Raising a lower bound with cutting planes, one fixed square at a time: 6 electrons in 5 orbitals of ethanethiol with its C2–S bond stretched to 3.50 Å

Ethanethiol (C₂H₆S, SMILES CCS, with its heavy atoms numbered from the left), with its C2–S bond stretched from 1.83 to 3.50 Å. Bond lengths in Å: S–H9 1.33. We keep 6 electrons in 5 atom-centred combinations of RHF/def2-SVP orbitals, and freeze the other 28. They are 1 = s(S), 2 = sp(S→H9), 3 = s(H9), 4 = p(C2→S), 5 = p(S→C2).

Let a_p and b_p remove an up and a down electron from orbital p, and E_pq = a_p†a_q + b_p†b_q. Then H = Σ h_pq E_pq + ½ Σ (pq|rs) (E_pq E_rs − δ_qr E_ps) is defined by these rounded integrals, with h_pq = h_qp and (pq|rs) = (qp|rs) = (rs|pq). Any others are set to zero. That can drop small repulsion integrals. With that and the rounding, this H is only a model of the active space. Energies are in millihartree.
h11 = −2586, h22 = −2419, h33 = −2014, h44 = −1123, h55 = −2153, h12 = −239, h13 = −96, h14 = −7, h15 = −59, h23 = −364, h24 = 6, h25 = −35, h34 = 5, h35 = −13, h45 = −43
(11|11) = 553, (11|22) = 458, (11|33) = 287, (11|44) = 161, (11|55) = 441, (22|22) = 598, (22|33) = 433, (22|44) = 161, (22|55) = 441, (33|33) = 787, (33|44) = 145, (33|55) = 310, (44|44) = 588, (44|55) = 192, (55|55) = 446
(12|12) = 57, (13|13) = 9, (15|15) = 83, (23|23) = 17, (25|25) = 40, (35|35) = 4, (45|45) = 4
(11|12) = −27, (11|13) = 23, (11|15) = −11, (11|23) = −17, (11|25) = −8, (11|45) = −6, (22|12) = 62, (22|13) = −3, (22|23) = 26, (22|24) = −2, (22|25) = 6, (22|34) = −2, (22|45) = −5, (33|12) = 56, (33|13) = −46, (33|15) = −3, (33|23) = 33, (33|25) = 6, (33|34) = −5, (33|35) = −7, (44|13) = 2, (44|14) = −4, (44|15) = 26, (44|25) = 7, (44|35) = 4, (44|45) = −16, (55|12) = 22, (55|13) = 5, (55|15) = 21, (55|25) = 11
(12|13) = −17, (12|15) = −8, (12|23) = 16, (12|35) = −2, (13|23) = −4, (13|25) = −2, (14|15) = −4, (15|23) = −2, (15|25) = 26, (15|35) = 3, (15|45) = 4, (23|25) = 2, (24|25) = −2

E₀ is the lowest energy of this finite-basis H for 6 electrons with total spin 0. ⟨H⟩ is linear in the moments γ_pq = ⟨E_pq⟩ and Γ(pq|rs) = ⟨E_pq E_rs⟩ − δ_qr γ_ps, the spin-free one- and two-electron reduced density matrices (RDMs). As H is real, we can take the state to be real, with γ_pq = γ_qp and Γ(pq|rs) = Γ(rs|pq) = Γ(qp|sr). Minimizing ⟨H⟩ over all values of the moments that meet a chosen set of necessary conditions is a semidefinite program, and gives a lower bound (the variational 2-RDM method, or bootstrap).

Our operators are the excitations E_pq, the triplet excitations M_pq = √6 b_p†a_q, the singlet pairs S_pq = b_q a_p + b_p a_q, the triplet pairs T_pq = √6 a_q a_p, the hole pairs S† and T†, and c_p = √2 a_p and c†. The square roots only clear fractions. Averaging a state over all directions of its spin leaves γ and Γ unchanged, so we always do so, for trial states too. Then γ and Γ determine the averages of our operators' products. Normal ordering gives
⟨E_pq†E_rs⟩ = δ_pr γ_qs + Γ(qp|rs)
⟨M_pq†M_rs⟩ = 3δ_pr γ_qs − Γ(qp|rs) − 2Γ(qs|rp)
⟨S_pq†S_rs⟩ = Γ(pr|qs) + Γ(ps|qr)
For holes, add 2δ_pq w_rs + 2δ_rs w_pq − δ_ps w_rq − δ_rq w_ps to each Γ(pq|rs), where w = δ − γ.

The N-representability conditions that we impose are:
- Sum rules, two for the number of electrons and one for the total spin: Σ γ_pp = 6, Σ_r Γ(pq|rr) = 5γ_pq and Σ_r Γ(pr|rq) = −γ_pq.
- Box bounds: 0 ≤ γ_pp ≤ 2, 0 ≤ Γ(pp|qq) ≤ 4, and any other γ is within ±1 and Γ within ±2.
- ⟨A†A⟩ ≥ 0 for each single operator A above.
- The square O†O has ⟨O†O⟩ ≥ 0 for every real combination O of the operators in a chosen basis, so that their moment matrix ⟨A†B⟩ is positive semidefinite. It has a block for each type of operator, and the constant 1 counts as type E. Complete blocks give the P (S, T), Q (S†, T†) and G (E, M) conditions.

This H is small enough to diagonalize, so we do that first. To make a trial state, we take the main kets of the exact lowest state, and optimize and round their amplitudes. This trial state, which we don't normalize, gives an upper bound. In its kets, pq creates the singlet pair a_p†b_q† + a_q†b_p†, and pp creates a_p†b_p†.
ψ = 100|11 23 45⟩ + 89|11 22 45⟩ + 72|11 33 45⟩ + 59|11 23 55⟩ + 50|11 22 55⟩ + 49|11 33 55⟩ + 24|11 22 44⟩ + 24|11 23 44⟩ + 16|11 33 44⟩ − 7|11 34 55⟩ − 6|11 24 55⟩ + 5|11 25 34⟩ − 5|22 33 45⟩ − 3|12 33 45⟩ − 3|13 22 45⟩ − 3|22 33 55⟩ + 2|11 25 44⟩ + 2|11 35 44⟩ − |14 23 55⟩ − |15 23 44⟩ − |23 44 55⟩
Its energy is U ≈ −8747.427. The orbitals hold 2.00, 1.07, 0.93, 0.87 and 1.13 electrons. By the gap we mean U minus the lower bound, and by a gain or loss a rise or fall of the lower bound. We also solve with complete blocks beforehand, and use that bound and E₀ to judge our progress and decide when to stop.

We start with the operators that act only within orbitals {1, 2, 3, 5} or {4}:
Complete blocks: c, c†
Block E: all but E14, E24, E34, E41, E42, E43, E45 and E54
Block M: all but M14, M24, M34, M41, M42, M43, M45 and M54
Block S: all but S14, S24, S34 and S45
Block S†: all but S14†, S24†, S34† and S45†
Block T: all but T14, T24, T34 and T45
Block T†: all but T14†, T24†, T34† and T45†
The bound is then −9011.8.

Instead of enlarging the basis, we now add cutting planes: single conditions ⟨O†O⟩ ≥ 0, in which O has up to 3 terms with fixed coefficients. The most violated cut on a few operators is the lowest eigenvector of their moment matrix at the minimizer. We also try 1 − θ times that matrix plus θ times the trial state's, which favours an O that nearly annihilates ψ. The eigenvectors are scaled and rounded to integers.

If the square averages to −v at the minimizer and to s in ψ, then moving the minimizer a fraction v/(v + s) of the way to ψ satisfies the cut. So its gain has the ceiling gap × v/(v + s). At each step we search all the operators, in the basis or not, for small sets that give a violated cut, and shortlist up to ten by cheap estimates that use ψ. We make their cuts for θ = 0, 0.5, 0.8 and 0.95, and discard any that the minimizer satisfies. We try the rest by solving again, and keep the best. Those that we show or work through are picked afterwards: the winner, and a random sample that favours cuts from the same set. Choices are made before rounding, and ties or very near ties are broken arbitrarily. Gains, losses and computed bounds follow from the rounded gaps, so a very small gain or loss shows as zero. Moments, matrix entries, weights and other diagnostics are each rounded from unrounded values, so they can disagree in the last digits, or show as zero when small. Numbers are computed in floating point unless they are called proved. Proved bounds are rounded outwards, and the windows between them come from the printed numbers. By the minimizer we mean the optimal moments, taken near their analytic centre if they aren't unique.

Step 1, showing only what we keep:
step | gap | θ | O | ⟨O†O⟩ | in ψ | ceiling | gain
1 | 264.4 | 0.95 | 3 S44 − S45 | −22 | 0.1 | 263 | 54.6

The dual solution is a certificate: it writes ⟨H⟩ as the bound plus nonnegative terms, such as weighted squares. A term's slack is its value in ψ, so the slacks add up to the gap and show where the bound, or ψ, falls short. In a tight certificate, an operator's square can therefore have a large weight only if the operator nearly annihilates ψ. A certificate's split into squares isn't unique, so squares that we quote in different places can come from different splits.

Step 2. The gap is 209.8. We try 17 cuts, and show 7.
Slack in each block or other part of the certificate, leaving out any that rounds to zero: box bounds 158, E 22, M 1, S 6, S† 4, c 1, c† 18.
The minimizer has Γ(14|44) = 2 (0.01 in ψ; coefficient −8 in ⟨H⟩, counting every term with this moment) and Γ(14|51) = 2 (−0.70 in ψ; coefficient −8 in ⟨H⟩). For A = S14†, B = S44† and C = S15†,
⟨A†A⟩ = 2 − γ11 − γ44 + Γ(11|44) + Γ(14|41) = 0.00
⟨A†B⟩ = −2γ14 + 2Γ(14|44) = 4.04, ⟨B†B⟩ = 4 − 4γ44 + 2Γ(44|44) = 0.00
⟨A†C⟩ = −γ45 + Γ(11|45) + Γ(14|51) = 3.00, ⟨B†C⟩ = 2Γ(14|54) = 0.00, ⟨C†C⟩ = 2 − γ11 − γ55 + Γ(11|55) + Γ(15|51) = 0.00
In ψ, these entries are 0.00; 0.01, 0.61; 0.00, 0.01, 0.00.
θ | O | ⟨O†O⟩ | in ψ | ceiling | gain
0 | 2A − 2B − C | −44 | 2.4 | 199 | 22.2
0.5 | 2A − C − B | −28 | 0.6 | 205 | 28.2
0.95 | 3A − 2C − B | −60 | 0.6 | 208 | 32.3
0.95 | 3 M11 + M45 | −36 | 0.9 | 205 | 16.1
0.8 | M11 + M54 | −12 | 0.2 | 206 | 16.1
0.5 | S14 − S15 − S44 | −14 | 0.7 | 200 | 28.0
0.95 | 2 S14 − 2 S15 + S55 | −40 | 3.0 | 195 | 32.2
We keep the square of 3 S14† − 2 S15† − S44†. Since S15† puts an electron into the nearly full s(S), it nearly annihilates ψ, and its square averages to only 0.0012 there.

Step 3. The gap is 177.5. We try 13 cuts, and show 5.
The minimizer has Γ(15|45) = −2 (0.00 in ψ; coefficient 8 in ⟨H⟩) and Γ(14|15) = 2 (0.00 in ψ; coefficient −8 in ⟨H⟩). For A = M15, B = M54 and C = M41,
⟨A†A⟩ = 3γ55 − 2Γ(11|55) − Γ(15|51) = 0.01
⟨A†B⟩ = −3Γ(15|45) = 6, ⟨B†B⟩ = 3γ44 − 2Γ(44|55) − Γ(45|54) = 0.00
⟨A†C⟩ = −3Γ(14|15) = −6, ⟨B†C⟩ = −3Γ(14|54) = 0.00, ⟨C†C⟩ = 3γ11 − 2Γ(11|44) − Γ(14|41) = 3.00
In ψ, these entries are 0.004; −0.004, 0.15; −0.01, −0.01, 3.37.
θ | O | ⟨O†O⟩ | in ψ | ceiling | gain
0 | 2A − 2B + C | −69 | 4.0 | 168 | 23.0
0.8 | 3A − 3B + C | −141 | 4.8 | 172 | 20.8
0.95 | 3A − 2B | −72 | 0.7 | 176 | 15.9
0.95 | M15 − M54 | −12 | 0.2 | 175 | 16.0
0.5 | M42 + M52 | −8.8 | 1.0 | 159 | 17.8
We keep the square of 2 M15 − 2 M54 + M41. Since M15 puts an electron into the nearly full s(S), it nearly annihilates ψ, and its square averages to only 0.0043 there.

Step 4. The gap is 154.5. We try 14 cuts, and show 6.
The minimizer has Γ(22|24) = 2 (−0.01 in ψ; coefficient −4 in ⟨H⟩) and Γ(24|52) = 2 (−0.37 in ψ; coefficient −4 in ⟨H⟩). For A = S24, B = S22 and C = S25,
⟨A†A⟩ = Γ(22|44) + Γ(24|42) = 0.61
⟨A†B⟩ = 2Γ(22|24) = 4, ⟨B†B⟩ = 2Γ(22|22) = 0.98
⟨A†C⟩ = Γ(22|45) + Γ(24|52) = 4, ⟨B†C⟩ = 2Γ(22|25) = 0.05, ⟨C†C⟩ = Γ(22|55) + Γ(25|52) = 0.48
In ψ, these entries are 0.52; −0.02, 0.97; 0.38, 0.03, 0.56.
θ | O | ⟨O†O⟩ | in ψ | ceiling | gain
0 | 3A − 2B − 2C | −84 | 6.7 | 143 | 14.0
0.5 | 2A − 2C − B | −42 | 2.5 | 146 | 21.2
0.95 | A − C | −6.9 | 0.32 | 148 | 13.8
0.95 | M42 + M52 | −8.8 | 1.0 | 139 | 17.8
0 | S33 − S34 | −6.9 | 1.1 | 133 | 17.3
0.95 | 2 S34† − S33† | −13 | 3.1 | 125 | 16.6
We keep the square of 2 S24 − 2 S25 − S22.

Step 5. The gap is 133.3. We try 21 cuts, and show 7.
Terms with most slack, taking at most one from each block: the square of c4† + c5† + 0.24 c1† − 0.12 c2† + … with weight 46 has 27; the square of E44 − 0.45 E22 − 0.16 E33 − 0.5 + … with weight 148 has 21.
The minimizer has γ45 = 1.00 (0.70 in ψ; coefficient −86 in ⟨H⟩) and γ44 = 1.00 (0.87 in ψ). For A = S44† and B = S45†,
⟨A†A⟩ = 4 − 4γ44 + 2Γ(44|44) = 0.002
⟨A†B⟩ = −2γ45 + 2Γ(44|45) = −1.66, ⟨B†B⟩ = 2 − γ44 − γ55 + Γ(44|55) + Γ(45|54) = 1.99
In ψ, these entries are 0.605; −0.9937, 1.64.
θ | O | ⟨O†O⟩ | in ψ | ceiling | gain
0 | 2A + B | −4.6 | 0.09 | 131 | 45.5
0.8 | 3A + 2B | −12 | 0.1 | 132 | 43.7
0.95 | 5A + 3B | −32 | 0.1 | 133 | 46.6
0.8 | 4 E15 − E41 + E45 | −29 | 3.0 | 121 | 14.4
0.8 | 2 M14 + M51 | −21 | 2.6 | 119 | 7.0
0.95 | 5 M45 − 3 M44 | −47 | 0.4 | 132 | 45.5
0.5 | S11† + S22† − S45† | −13 | 2.2 | 114 | 13.4
We keep the square of 5 S44† + 3 S45†. To see why S44† and S45† go together, note that S44†|11 23 55⟩ = −S45†|11 23 45⟩. These kets have amplitudes 59 and 100 in ψ, so they cancel in S44† + 0.59 S45†. Its square averages to 0.0033 in ψ, against 0.61 for S44† alone.

Step 6. The gap is 86.7. We try 17 cuts, and show 6.
Slack by part: box bounds 70, E 3, M 1, cuts 4, S 3, S† 4, c† 2.
The minimizer has Γ(33|34) = 2 (−0.01 in ψ; coefficient −10 in ⟨H⟩). For A = S33 and B = S34,
⟨A†A⟩ = 2Γ(33|33) = 0.64
⟨A†B⟩ = 2Γ(33|34) = 4, ⟨B†B⟩ = Γ(33|44) + Γ(34|43) = 0.37
In ψ, these entries are 0.67; −0.02, 0.36.
θ | O | ⟨O†O⟩ | in ψ | ceiling | gain
0 | A − B | −7.0 | 1.1 | 75 | 17.4
0.95 | 2B − A | −14 | 2.2 | 75 | 17.3
0.95 | 12 E15 − E41 + E45 | −92 | 3.0 | 84 | 15.3
0.95 | 7 M14 + M51 | −80 | 2.6 | 84 | 7.7
0.8 | 3 M52 + 2 M24 + 2 M42 | −90 | 11 | 77 | 7.7
0 | M33 + M34 | −8.5 | 3.2 | 63 | 14.1
We keep the square of S33 − S34.

Step 7. The gap is 69.3. We try 25 cuts, and show 8.
Terms with most slack: 8.0(2 + Γ(15|54)) has 16; 4.0(2 − Γ(22|34)) has 8.
The minimizer has Γ(14|15) = 2 (0.00 in ψ; coefficient −8 in ⟨H⟩). For A = M14 and B = M51,
⟨A†A⟩ = 3γ44 − 2Γ(11|44) − Γ(14|41) = 0.014
⟨A†B⟩ = −3Γ(14|15) = −6, ⟨B†B⟩ = 3γ11 − 2Γ(11|55) − Γ(15|51) = 2.93
In ψ, these entries are 0.004; −0.015, 2.61.
θ | O | ⟨O†O⟩ | in ψ | ceiling | gain
0 | A + B | −9.1 | 2.6 | 54 | 6.1
0.5 | 2A + B | −21 | 2.6 | 62 | 7.0
0.95 | 7A + B | −80 | 2.6 | 67 | 7.7
0.95 | 12 E15 − E41 + E45 | −92 | 3.0 | 67 | 15.4
0.5 | 2 M15 + M41 | −21 | 3.3 | 60 | 7.0
0.5 | 2 M25 + 2 M42 + M52 | −49 | 10 | 58 | 7.1
0 | S11† + S22† − S45† | −14 | 2.2 | 60 | 13.6
0.5 | 2 S11† − S45† | −14 | 1.6 | 62 | 7.0
We keep the square of 12 E15 − E41 + E45.

Step 8. The gap is 53.9. We try 19 cuts, and show 7.
Slack by part: box bounds 34, E 3, cuts 8, M 1, S 3, S† 3, c† 2.
The minimizer has Γ(24|25) = 2 (0.00 in ψ; coefficient −4 in ⟨H⟩). For A = M24, B = M52 and C = M42,
⟨A†A⟩ = 3γ44 − 2Γ(22|44) − Γ(24|42) = 1.28
⟨A†B⟩ = −3Γ(24|25) = −6, ⟨B†B⟩ = 3γ22 − 2Γ(22|55) − Γ(25|52) = 1.67
⟨A†C⟩ = −3Γ(24|24) = 0.00, ⟨B†C⟩ = −2Γ(22|45) − Γ(24|52) = −3.68, ⟨C†C⟩ = 3γ22 − 2Γ(22|44) − Γ(24|42) = 1.56
In ψ, these entries are 1.16; 0, 1.46; 0, −1.13, 1.76.
θ | O | ⟨O†O⟩ | in ψ | ceiling | gain
0 | 2A + 2B + C | −49 | 7.7 | 47 | 7.1
0.8 | 3B + 2A + 2C | −90 | 11 | 48 | 7.7
0.95 | 2C + 2B + A | −39 | 5.0 | 48 | 8.6
0 | E24 − E52 | −3.0 | 0.88 | 42 | 6.0
0.95 | 8 M14 − M51 | −84 | 3.1 | 52 | 6.9
0 | 2 M25 + 2 M42 + M52 | −49 | 10 | 45 | 7.0
0 | S11† − S22† + S45† | −13 | 2.4 | 46 | 12.5
We keep the square of S11† − S22† + S45†.

Step 9. The gap is 41.4. We try 15 cuts, and show 6.
The minimizer has Γ(22|34) = 2 (−0.01 in ψ; coefficient −4 in ⟨H⟩). For A = E22, B = E34 and C = E43,
⟨A†A⟩ = γ22 + Γ(22|22) = 1.55
⟨A†B⟩ = Γ(22|34) = 2, ⟨B†B⟩ = γ44 + Γ(34|43) = 0.47
⟨A†C⟩ = Γ(22|34) = 2, ⟨B†C⟩ = Γ(34|34) = 0.00, ⟨C†C⟩ = γ33 + Γ(34|43) = 0.41
In ψ, these entries are 1.56; −0.01, 0.44; −0.01, 0, 0.49.
θ | O | ⟨O†O⟩ | in ψ | ceiling | gain
0 | A − B − C | −5.6 | 2.5 | 28.6 | 5.5
0.8 | 2B + 2C − A | −11 | 5.4 | 27.8 | 5.4
0.8 | 3 E34 − E22 | −6.2 | 5.6 | 21.8 | 4.0
0.8 | 2 E43 − E22 | −4.8 | 3.6 | 23.7 | 4.8
0.8 | E22 − E45 | −0.45 | 2.0 | 7.6 | 1.3
0.8 | 9 S44 − 2 S45 | −3.9 | 0.19 | 39 | 4.5
We keep the square of E22 − E34 − E43.

Step 10. The gap is 35.9. We try 11 cuts, and show 5.
Terms with most slack: 6.0(2 − Γ(22|45)) has 8; the square of E22 − 0.74 E23 − 0.7 E44 − 0.65 E13 + … with weight 41 has 2.9; the square of S55† + 0.8 S11† + 0.53 S12† + 0.29 S22† + … with weight 22 has 2.8.
The minimizer has γ44 = 0.99 (0.87 in ψ). For A = S44† and B = S45†,
⟨A†A⟩ = 4 − 4γ44 + 2Γ(44|44) = 0.045
⟨A†B⟩ = −2γ45 + 2Γ(44|45) = −0.627, ⟨B†B⟩ = 2 − γ44 − γ55 + Γ(44|55) + Γ(45|54) = 1.965
In ψ, these entries are 0.605; −0.9937, 1.64.
θ | O | ⟨O†O⟩ | in ψ | ceiling | gain
0 | 3A + B | −1.4 | 1.1 | 20.1 | 1.0
0.5 | 5A + 2B | −3.6 | 1.8 | 23.9 | 1.3
0.8 | 9A + 5B | −3.7 | 0.57 | 31 | 1.7
0 | M14 + M15 | −4.0 | 0.01 | 36 | 1.1
0.95 | 4 S44 − S45 | −0.65 | 0.020 | 35 | 4.8
We keep the square of 4 S44 − S45. Note that S44|11 23 44⟩ = S45|11 23 45⟩. These kets have amplitudes 24 and 100 in ψ, so they cancel in S44 − 0.24 S45. Its square averages to 0.0013 in ψ, against 0.10 for S44 alone.

Step 11. The gap is 31.1. We try 9 cuts, and show 6.
The minimizer has Γ(22|45) = 2 (0.75 in ψ; coefficient −10 in ⟨H⟩). For A = E22, B = E45 and C = E54,
⟨A†A⟩ = γ22 + Γ(22|22) = 1.558
⟨A†B⟩ = Γ(22|45) = 2, ⟨B†B⟩ = γ55 + Γ(45|54) = 1.98
⟨A†C⟩ = Γ(22|45) = 2, ⟨B†C⟩ = Γ(45|45) = −0.013, ⟨C†C⟩ = γ44 + Γ(45|54) = 1.96
In ψ, these entries are 1.56; 0.75, 1.94; 0.75, 0.12, 1.69.
θ | O | ⟨O†O⟩ | in ψ | ceiling | gain
0 | 3A − 2B − 2C | −18 | 12 | 18.7 | 4.6
0.8 | 2A − B − C | −5.9 | 4.1 | 18.3 | 4.4
0 | E22 − E45 | −0.47 | 2.0 | 5.9 | 1.4
0.95 | E22 − E54 | −0.48 | 1.8 | 6.5 | 1.4
0 | M42 + M52 | −4.0 | 1.0 | 24.9 | 1.2
0.5 | 5 S44† + 2 S45† | −3.4 | 1.8 | 20.3 | 0.8
We keep the square of 3 E22 − 2 E45 − 2 E54.

Step 12. The gap is 26.52. We try 14 cuts, and show 6.
Terms with most slack: the square of E22 − 0.67 E45 − 0.67 E54 with weight 2.2 has 2.9; the square of S33 − S34 with weight 2.5 has 2.7; the square of E22 − E34 − E43 with weight 1.0 has 2.5.
The minimizer has γ44 = 1.00 (0.87 in ψ). For A = S44† and B = S45†,
⟨A†A⟩ = 4 − 4γ44 + 2Γ(44|44) = 0.037
⟨A†B⟩ = −2γ45 + 2Γ(44|45) = −0.619, ⟨B†B⟩ = 2 − γ44 − γ55 + Γ(44|55) + Γ(45|54) = 1.96
In ψ, these entries are 0.605; −0.9937, 1.64.
θ | O | ⟨O†O⟩ | in ψ | ceiling | gain
0 | 3A + B | −1.4 | 1.1 | 14.9 | 0.78
0.5 | 5A + 2B | −3.6 | 1.8 | 17.7 | 1.00
0.8 | 9A + 5B | −3.7 | 0.57 | 23.0 | 1.50
0.5 | M14 + M15 | −3.7 | 0.01 | 26.4 | 0.90
0 | 3 M45 − M44 | −2.1 | 1.8 | 14.3 | 0.76
0 | T14† − T15† | −2.6 | 0.01 | 26.4 | 0.01
We keep the square of 9 S44† + 5 S45†.

Steps 13 and 14, showing only what we keep:
step | gap | θ | O | ⟨O†O⟩ | in ψ | ceiling | gain
13 | 25.02 | 0.5 | 5 M54 + M44 | −1.0 | 0.22 | 20.5 | 0.47
14 | 24.55 | 0 | 4 S34 − 3 S33 | −0.62 | 12 | 1.21 | 0.13

With 14 cuts, the bound is −8771.85 and the gap is 24.42. We stop here, because our limited search finds no candidate that gains much, though a wider one might. These are the cuts' weights in the final certificate, and what each is now worth:
step | gain when added | weight now | loss if removed now
1 | 54.6 | 0 | 0.00
2 | 32.3 | 0.67 | 43.4
3 | 23.0 | 0.33 | 20.2
4 | 21.2 | 0.50 | 18.0
5 | 46.6 | 0 | 0.00
6 | 17.4 | 0 | 0.00
7 | 15.4 | 0.33 | 28.1
8 | 12.5 | 1.0 | 12.8
9 | 5.5 | 1.0 | 5.6
10 | 4.8 | 6.1 | 1.96
11 | 4.6 | 0.25 | 5.03
12 | 1.50 | 0.50 | 1.46
13 | 0.47 | 0.83 | 0.47
14 | 0.13 | 0.21 | 0.13
Putting the cuts' terms into the basis instead (12 more operators), so that the solver can choose the coefficients, leaves a gap of 3.79.

Completing every block, which gives all of P, Q and G, would leave a gap of 2.555. Adding the T1 and T2 conditions as well, ⟨O†O + OO†⟩ ≥ 0 for every cubic O, would leave 1.109.

The sum-of-squares certificate for the conditions that we chose, rounded to rational numbers and verified in exact arithmetic, proves E₀ ≥ −8771.85.

With the trial state, we have proved −8771.85 ≤ E₀ ≤ −8747.42, a window of 24.43. Our earlier diagonalization gave E₀ ≈ −8748.53, so the lower bound is off by 23.32 and the upper by 1.11.